The three lowest ³D levels of He, with the repulsion screened at κ = 0.4

Two electrons move in continuous space around a fixed nucleus of charge 2. In atomic units,
H = p₁²/2 + p₂²/2 − 2/r₁ − 2/r₂ + exp(−0.4r₁₂)/r₁₂.
The ³D sector has L = 2, even parity and antisymmetry in the positions of 1 and 2. Its continuum starts at E∞ = −2, the 1s energy of He⁺. Enclose its lowest levels E₁ ≤ E₂ ≤ E₃, relative to the binding energies Bₖ = E∞ − Eₖ, taking the bound on E₄ from a homotopy.

Bounds and the final ranges are rounded outwards (lower ends down, upper ends up), but Ritz values along the path to the nearest. Gaps, shortfalls and margins come from the printed numbers, unless stated otherwise.

The start. Dropping exp(−0.4r₁₂)/r₁₂ leaves the hydrogenic H(0), whose lowest ³D levels are at least −2.22223 (1s3d), −2.12500 (1s4d), −2.08000 (1s5d), −2.05556 (1s6d), −2.04082 (1s7d), −2.03125 (1s8d), −2.02470 (1s9d), −2.02000 (1s10d), −2.01653 (1s11d) and −2.01389 (1s12d).

The homotopy. H(t) = H(0) + t × exp(−0.4r₁₂)/r₁₂ increases with t, so a lower bound on a level holds for all later t. Each step picks a t at which level j is still under the known bound ρ on level j + 1, and bounds level j by Temple's inequality, Eⱼ ≥ ⟨H⟩ − σ²/(ρ − ⟨H⟩), for a function of 170 terms with variance σ². It starts from H(0)'s level 6 less a small allowance, and rounds each bound down:
t | known | ⟨H(t)⟩ | σ² | new
1 | E₆ ≥ −2.03126 | −2.038337 | 1.77e-7 | E₅ ≥ −2.03837
1 | E₅ ≥ −2.03837 | −2.050170 | 1.72e-5 | E₄ ≥ −2.05163
So the index falls from 6 to 4, and that level's Ritz value at t = 1 is −2.05161.

The lowest Ritz values along the path, in the homotopy's space of 170 terms:
t | E₁ | E₂ | E₃ | E₄ | E₅
0 | −2.22222 | −2.12500 | −2.08000 | −2.05556 | −2.04082
0.25 | −2.21147 | −2.12105 | −2.07807 | −2.05446 | −2.04013
0.5 | −2.20221 | −2.11748 | −2.07629 | −2.05344 | −2.03949
0.75 | −2.19419 | −2.11426 | −2.07465 | −2.05249 | −2.03889
1 | −2.18723 | −2.11135 | −2.07315 | −2.05161 | −2.03834

Temple and Lehmann. Take the bound on E₄ as ρ = −2.05163. No level lies between E₃ and ρ, so (H − E₃)(H + 2.05163) ≥ 0. Any ψ with ⟨H⟩ < −2.05163 and variance σ² then gives E₃ ≥ ⟨H⟩ − σ²/(−2.05163 − ⟨H⟩). Temple's bound uses the third Rayleigh–Ritz function, and Lehmann's the function that maximizes the right-hand side, among
ψ = [w₂²P(Ω) + w₁w₂P(Ω − 2) + w₁²P(Ω − 4)] exp(−2r₁ − 0.34r₂) + [w₂²P(Ω − 2) + w₁w₂P(Ω − 3)] exp(−2r₁ − 2r₂) − (1 ↔ 2),
where wⱼ = xⱼ + iyⱼ, and each P(n) is any polynomial of degree n in r₁, r₂, r₁₂ (absent for n < 0). The table gives the Ritz upper bound, that function's variance, the two lower bounds, and the gap from Lehmann to Ritz.
Ω | terms | Ritz | σ² | Temple | Lehmann | gap/B₃ | seconds
1 | 4 | −0.136 | 1.35 | – | – | – | 0.04
2 | 12 | −2.0725 | 2.70e-4 | −2.086 | −2.0815 | 0.12 | 0.1
3 | 28 | −2.0729 | 3.45e-4 | −2.090 | −2.0744 | 0.021 | 0.3
4 | 57 | −2.07310 | 9.78e-5 | −2.0777 | −2.07325 | 0.0021 | 0.6
5 | 103 | −2.073146 | 1.365e-5 | −2.07379 | −2.073172 | 3.6e-4 | 2
6 | 171 | −2.0731510 | 1.28e-6 | −2.073211 | −2.0731590 | 1.1e-4 | 3
Up to Ω = 1 the Ritz value exceeds −2.05163, so no lower bound is given. Interval arithmetic certifies −2.0731590 ≤ E₃ ≤ −2.0731510, and the upper bound gives the scale B₃ ≈ 0.07315.

A certificate of 10 terms:
ψ = (1 − 0.112r₂ + 0.00661r₁₂ − 0.013r₂² + 0.00000109r₁r₁₂ − 0.000527r₁₂² + 0.00109r₂³ + 0.0000126r₁₂³) w₂² exp(−2r₁ − 0.34r₂) + (−0.849r₂ + 0.589r₁₂) w₂² exp(−2r₁ − 2r₂) − (1 ↔ 2)
has ⟨H⟩ ≈ −2.06996 and σ² ≈ 8.23e-5. Subtracting 8.23e-5/0.01833 gives E₃ ≥ −2.0745, which is 0.018 B₃ short of the upper bound. Refitting without each term in turn, with unrounded coefficients, multiplies the shortfall by 1.8, 1.1, 1.1, 1.2, 1.0, 1.1, 2.8, 1.1, 1.1, 1.4.

Uncertified moments of three trial functions for E₃, where a cusp is the mean logarithmic slope of ψ at contact:
function | Ritz, Ω = 2 | Lehmann, Ω = 2 | Ritz, Ω = 6
⟨r₁⟩ = ⟨r₂⟩ | 10.66 | 10.88 | 9.846
⟨r₁₂⟩ | 20.58 | 21.03 | 18.96
⟨1/r₁₂⟩ | 0.06601 | 0.06047 | 0.07189
cusp in r₁ (Kato's value: −2) | −2.000 | −2.000 | −2.000

Level 2. The lower bound on E₃, rounded down, now serves as ρ = −2.0732, with
ψ = [w₂²P(Ω) + w₁w₂P(Ω − 2) + w₁²P(Ω − 4)] exp(−2r₁ − 0.42r₂) + [w₂²P(Ω − 2) + w₁w₂P(Ω − 3)] exp(−2r₁ − 2r₂) − (1 ↔ 2).
Ω | terms | Ritz | σ² | Temple | Lehmann | gap/B₂ | seconds
1 | 4 | −2.1107 | 4.36e-4 | −2.123 | −2.122 | 0.10 | 0.04
2 | 12 | −2.1108 | 5.57e-4 | −2.126 | −2.1137 | 0.026 | 0.1
3 | 28 | −2.11127 | 1.67e-4 | −2.1157 | −2.11185 | 0.0052 | 0.3
4 | 57 | −2.111340 | 2.55e-5 | −2.11201 | −2.111411 | 6.4e-4 | 0.7
5 | 103 | −2.1113469 | 2.78e-6 | −2.111420 | −2.111373 | 2.3e-4 | 2
6 | 171 | −2.1113473 | 2.14e-7 | −2.1113530 | −2.1113501 | 2.5e-5 | 4
So −2.1113501 ≤ E₂ ≤ −2.1113473, and the upper bound gives the scale B₂ ≈ 0.1113.

A certificate of 9 terms:
ψ = (1 − 0.51r₂ + 0.013r₁₂ + 0.13r₂² − 0.0011r₁₂² − 0.0093r₂³ + 0.00003r₁₂³) w₂² exp(−2r₁ − 0.42r₂) + (−0.35 − 1.6r₂) w₂² exp(−2r₁ − 2r₂) − (1 ↔ 2)
has ⟨H⟩ ≈ −2.090406 and σ² ≈ 3.6948e-4. Subtracting 3.6948e-4/0.017206 gives E₂ ≥ −2.11188, which is 0.0048 B₂ short of the upper bound. Refitted without each term in turn, the shortfall grows by factors of 1.4, 2.2, 1.0, 2.7, 1.0, 4.0, 1.0, 1.0, 1.2.

What mattered for E₂. With the space at Ω = 5 restricted in one way at a time, the unrounded bounds lie this far from the unrounded Ritz value at Ω = 6, in units of B₂:
restriction | terms | Ritz above | Lehmann below
full space | 103 | 3.6e-6 | 2.2e-4
without exp(−2r₁ − 2r₂) | 80 | 7.4e-5 | 6.2e-4
no r₁₂ in P | 46 | 3.8e-4 | 7.9e-4
even powers of r₁₂ in P | 65 | 7.5e-5 | 7.0e-4
P linear in r₁₂ | 75 | 1.3e-5 | 5.2e-4
P quadratic in r₁₂ | 91 | 4.0e-6 | 2.7e-4
only the factor w₂² | 76 | 8.8e-6 | 3.7e-4

Level 1. The lower bound on E₂, rounded down, now serves as ρ = −2.1114, with
ψ = [w₂²P(Ω) + w₁w₂P(Ω − 2) + w₁²P(Ω − 4)] exp(−2r₁ − 0.95r₂) + [w₂²P(Ω − 2) + w₁w₂P(Ω − 3)] exp(−2r₁ − 2r₂) − (1 ↔ 2).
Ω | terms | Ritz | σ² | Temple | Lehmann | gap/B₁ | seconds
0 | 1 | −2.08 | 0.0491 | – | – | – | 0.03
1 | 4 | −2.16937 | 0.00931 | −2.33 | −2.253 | 0.45 | 0.04
2 | 12 | −2.18521 | 0.00192 | −2.212 | −2.1893 | 0.022 | 0.1
3 | 28 | −2.18706 | 2.48e-4 | −2.1904 | −2.18734 | 0.0015 | 0.3
4 | 57 | −2.187219 | 1.98e-5 | −2.18749 | −2.187236 | 9.1e-5 | 0.7
5 | 103 | −2.1872278 | 1.13e-6 | −2.187243 | −2.1872290 | 6.4e-6 | 2
6 | 171 | −2.18722817 | 5.51e-8 | −2.18722890 | −2.18722828 | 5.9e-7 | 4
Up to Ω = 0 the Ritz value exceeds −2.1114, so no lower bound is given. At Ω = 2, by the unrounded values, Lehmann gives up about 0.0020 in ⟨H⟩ to cut σ² from 0.00192 to 4.31e-4. So −2.18722828 ≤ E₁ ≤ −2.18722817, and the upper bound gives the scale B₁ ≈ 0.1872.

A certificate of 8 terms:
ψ = (r₂ + 0.06r₁₂ − 0.11r₂² − 0.057r₁r₂ + 0.059r₁r₁₂ + 0.047r₂³ − 0.00067r₁r₁₂²) w₂² exp(−2r₁ − 0.95r₂) + (0.83) w₂² exp(−2r₁ − 2r₂) − (1 ↔ 2)
has ⟨H⟩ ≈ −2.18618 and σ² ≈ 1.63e-4. Subtracting 1.63e-4/0.07478 gives E₁ ≥ −2.1884, which is 0.0063 B₁ short of the upper bound. Refitted without each term in turn, the shortfall grows by factors of 16, 1.9, 1.7, 1.8, 1.7, 8.0, 1.0, 3.1.

Where the slack in E₁ is. By quadrature, each range of the larger distance holds these shares of the Ritz function's probability and variance:
max(r₁, r₂) | probability at Ω = 5 | σ² at Ω = 2 | σ² at Ω = 5
below 0.2 | < 0.1% | 0.1% | 0.8%
0.2 to 1 | < 0.1% | 47.7% | 56.0%
1 to 6 | 47.1% | 42.3% | 34.4%
6 to 20 | 52.9% | 9.9% | 7.8%
above 20 | < 0.1% | < 0.1% | 1.0%

What the starting level buys:
start at t = 0 | steps in t | E₄ ≥ | margin over E₃'s upper bound, in B₃
E₄ ≥ −2.05556 | none | −2.05556 | 0.24
E₅ ≥ −2.04082 | 1 | −2.05164 | 0.29
E₆ ≥ −2.03126 | 1, 1 | −2.05163 | 0.29
E₇ ≥ −2.0247 | 1, 1, 1 | −2.05163 | 0.29
E₈ ≥ −2.02 | 1, 1, 1, 1 | −2.05163 | 0.29
E₉ ≥ −2.01653 | 1, 1, 1, 1, 1 | −2.05163 | 0.29
E₁₀ ≥ −2.01389 | 1, 1, 1, 1, 1, 1 | −2.05163 | 0.29

What follows. One unit of energy is about 27.211 eV, and the approximate values come from the lower ends. The last 2 columns show how far each lower bound falls short of the best upper one, divided by that level's scale.
k | Bₖ | ≈ Bₖ in eV | H(0) | Lehmann
1 | 0.18722817 to 0.18722828 | 5.09 | 0.19 | 5.9e-7
2 | 0.1113473 to 0.1113501 | 3.03 | 0.12 | 2.5e-5
3 | 0.0731510 to 0.0731590 | 1.99 | 0.094 | 1.1e-4
The fourth ³D level is bound by at most 0.052.